A sum of squares for two coupled anharmonic coordinates

(a) A particle in two dimensions has H = −∇² + V with V = 2x²y² + y⁴/4 + 4x² (ħ²/2m = 1). E₀ is its lowest energy. Enclose E₀ between a sum of squares and a Gaussian.
(b) As in (a), with V = 2x²y² + y⁴/2 + 4x².
(c) As in (a), with V = 2x²y² + 2y⁴ + 4x².

Bounds are rounded outwards (lower ones down, upper ones up). Gaps and percentages come from the rounded numbers as printed.

(a) For any real vector field W, H = ΣAᵢ†Aᵢ + U with Aᵢ = ∂ᵢ + Wᵢ and U = V + div W − |W|². So E₀ ≥ min U.

W = (2x/3, 2y/3) has div W = 4/3 and |W|² = 4x²/9 + 4y²/9, so
  U = 2x²y² + y⁴/4 + 32x²/9 − 4y²/9 + 4/3
    = (1/4)(y² − 8/9)² + 2x²y² + 32x²/9 + 92/81
and E₀ ≥ 92/81 > 1.13.

W = (2x, y/2) has div W = 5/2 and |W|² = 4x² + y²/4, so
  U = 2x²y² + y⁴/4 − y²/4 + 5/2
    = (1/4)(y² − 1/2)² + 2x²y² + 39/16
and E₀ ≥ 39/16 > 2.43.

Upper bound. Let ψ² be Gaussian with variances (α, β) and mean 0, so that its kinetic energy is 1/(4α) + 1/(4β). Here ⟨V⟩ = 2αβ + 3β²/4 + 4α. With α = 1/4 and β = 1/2, E₀ ≤ (1 + 1/2) + (1/4 + 3/16 + 1) = 47/16 < 2.94.

So 2.43 ≤ E₀ ≤ 2.94, a gap of 18% of the zero-point energy. Numerically (uncertified) E₀ ≈ 2.903. On the same scale the lower bounds 1.13 and 2.43 miss it by 61% and 16%, and the upper by 1.3%.

(b) W = (x, y) has div W = 2 and |W|² = x² + y², so
  U = 2x²y² + y⁴/2 + 3x² − y² + 2
    = (1/2)(y² − 1)² + 2x²y² + 3x² + 3/2
and E₀ ≥ 3/2 = 1.5.

W = (2x, 2y/3) has div W = 8/3 and |W|² = 4x² + 4y²/9, so
  U = 2x²y² + y⁴/2 − 4y²/9 + 8/3
    = (1/2)(y² − 4/9)² + 2x²y² + 208/81
and E₀ ≥ 208/81 > 2.567.

Upper bound. Here ⟨V⟩ = 2αβ + 3β²/2 + 4α. With α = 1/5 and β = 2/5, E₀ ≤ (5/4 + 5/8) + (4/25 + 6/25 + 4/5) = 123/40 = 3.075.

So 2.567 ≤ E₀ ≤ 3.075, a gap of 17% of the zero-point energy. Numerically (uncertified) E₀ ≈ 3.0378. On the same scale the lower bounds 1.500 and 2.567 miss it by 51% and 15%, and the upper by 1.2%.

(c) W = (3x/2, 3y/2) has div W = 3 and |W|² = 9x²/4 + 9y²/4, so
  U = 2x²y² + 2y⁴ + 7x²/4 − 9y²/4 + 3
    = 2(y² − 9/16)² + 2x²y² + 7x²/4 + 303/128
and E₀ ≥ 303/128 > 2.36.

W = (2x, 4y/3) has div W = 10/3 and |W|² = 4x² + 16y²/9, so
  U = 2x²y² + 2y⁴ − 16y²/9 + 10/3
    = 2(y² − 4/9)² + 2x²y² + 238/81
and E₀ ≥ 238/81 > 2.93.

Upper bound. Here ⟨V⟩ = 2αβ + 6β² + 4α. With α = 1/4 and β = 1/4, E₀ ≤ (1 + 1) + (1/8 + 3/8 + 1) = 7/2 = 3.5.

So 2.93 ≤ E₀ ≤ 3.50, a gap of 16% of the zero-point energy. Numerically (uncertified) E₀ ≈ 3.468. On the same scale the lower bounds 2.36 and 2.93 miss it by 32% and 16%, and the upper by 0.92%.